Zero-point energy of ¹³⁰Te¹²⁷I from local energies

The ²Π state of ¹³⁰Te¹²⁷I, not rotating and with electron spin ignored, is modelled in cm⁻¹ on the whole line by

H = −0.5147 d²/dx² + V, V = 21170y² + 500y³ + 600y⁴, y = 1 − e⁻ˣ < 1.

Here x = 1.4(r − 2.687) for a bond length r in Å, and the reduced mass 64.194 u gives the kinetic coefficient K = 0.5147. V was fitted to CCSD(T)/def2-TZVPP energies from 2.46 to 2.99 Å (rms error 0.3 cm⁻¹ about its unrounded minimum) and made to keep a single well outside that range; the rounded numbers define H.

Enclose the lowest eigenvalue E₀, and test the spectroscopic formulas for ¹³⁰Te¹²⁷I against it. All claims are about this model, not about experiment.

Bounds, including any figure marked "at least", are rounded outwards (lower ones down, upper ones up). Slacks and percentages come from the printed numbers.

Expanding, V = 21170(x² − 0.9764x³ + 0.5762x⁴ + …). Perturbation theory then gives levels Y₀₀ + ωₑ(v + ½) − ωₑxₑ(v + ½)², with ωₑ = 2√(0.5147·21170) = 208.7697200, ωₑxₑ = 0.4751224 and Dunham's constant Y₀₀ = 0.0038880.

A Morse curve D(y − η)² has levels (2v + 1)√(KD)(1 − η) − K(v + ½)². With D = 21070 and η = −4.2×10⁻⁵, V minus that curve is about −3.717×10⁻⁵ − 1.77y + 100y² + 500y³ + 600y⁴, which is at least −0.008 (lowest at y = 0.008). So

E₀ ≥ √(0.5147·21070)·1.000042 − 0.5147/4 − 0.008 ≥ 104.00.

For A = d/dx + W(y), H = K A†A + U with U = V − KW² + K(1 − y)dW/dy, so E₀ ≥ min U. A linear W repeats the Morse comparison. A term wy² in W would cancel the 500y³ at w ≈ 2.39, and keeps U bounded below for |w| < √(600/0.5147) = 34.1. Take

W = −0.4882 + 202.815y + 2.39y²,
U ≈ 104.26621 − 0.003312y − 2.89y² + 1.021y³ + 597.1y⁴.

U has minima 104.26275 at y = −0.050 and 104.26267 at y = 0.049, so E₀ ≥ 104.2626. That removes 97% of the Morse bound's slack. It is still 0.0073 under the best upper bound below, 104.2699496. In an uncertified grid solution the discarded K⟨A†A⟩ accounts for under 10⁻⁵ cm⁻¹, and the rest is the mean of U above the bound.

From above, take φ = exp(−202.32x − 202.8e⁻ˣ). Integrating by parts, 405.6⟨yⁿ⁺¹⟩ = (0.96 − n)⟨yⁿ⟩ + n⟨yⁿ⁻¹⟩, so ⟨y⟩ = 0.002367, ⟨y²⟩ = 0.00246524982, ⟨y³⟩ = 5.3498×10⁻⁶ and ⟨y⁴⟩ = 1.82072×10⁻⁵. The kinetic energy is 0.5147·202.32/2, and

E₀ ≤ ⟨H⟩ ≈ 52.0670520 + 52.1893386 + 0.0026749 + 0.0109243, at most 104.269990.

The local energy Hφ/φ ≈ 104.263 − 4.175y + 1.501y² + 500y³ + 600y⁴ has variance σ² = 0.022894. Also V ≥ 21070(y + 0.0001)² − 0.1, which puts E₁ above 311.1. Temple's inequality, E₀ ≥ ⟨H⟩ − σ²/(E₁ − ⟨H⟩), then lowers ⟨H⟩ by 0.022894/(311.1 − 104.269990) ≈ 0.0001107, to E₀ ≥ 104.269879.

Now multiply φ by a polynomial F(y). Any positive ψ gives Barta's bound E₀ ≥ min Hψ/ψ, which is the factorization with W = −ψ′/ψ; a linear program chooses F for it. Temple's bound uses the F of lowest energy (Ritz's). Each slack is the distance below 104.2699496, relative to the anharmonic shift |E₀ − ωₑ/2| = 0.115.

degree ≤ | Barta | slack | Temple | slack | Ritz (upper) | time
0 | 76.92 | 23800% | 104.269879 | 0.061% | 104.269990 | 200 ms
2 | 104.07 | 174% | 104.269878 | 0.062% | 104.269986 | 400 ms
4 | 104.256 | 12% | 104.2699495 | 8.7×10⁻⁵% | 104.2699497 | 400 ms
6 | 104.26964 | 0.27% | 104.2699495 | 8.7×10⁻⁵% | 104.2699496 | 700 ms
8 | 104.2699467 | 0.0025% | 104.2699495 | 8.7×10⁻⁵% | 104.2699496 | 1.4 s

Barta's certificate for degree ≤ 6 is F = 1 + 0.0082668y − 0.00672y² − 0.7986y³ − 1.328y⁴ − 0.927y⁵ + 2.06y⁶. Its local energy dips to 104.269648 at y = −0.096, 104.269652 at y = −0.007 and 104.269648 at y = 0.077, while φ has an rms width of 0.050 in y. Sturm's theorem shows that neither F nor (H − 104.26964)(Fφ)/φ has a root with y ≤ 1.

Barta's bound passes Temple's for φ alone at degree 8. For ¹³⁰Te¹²⁷I the best enclosure is 104.2699495 ≤ E₀ ≤ 104.2699496 cm⁻¹. Hence ωₑ/2 = 104.385 is too high by at least 0.11, ωₑ/2 − ωₑxₑ/4 = 104.26608 is too low by at least 0.0038 and ωₑ/2 − ωₑxₑ/4 + Y₀₀ = 104.2699674 is too high by at least 1.7×10⁻⁵.

Gaps and ratios use the printed bounds unless stated. Intermediate decimals and uncertified values are each rounded from full precision. The final lower bound is the table's at degree 4, and the worked certificates are lower rungs.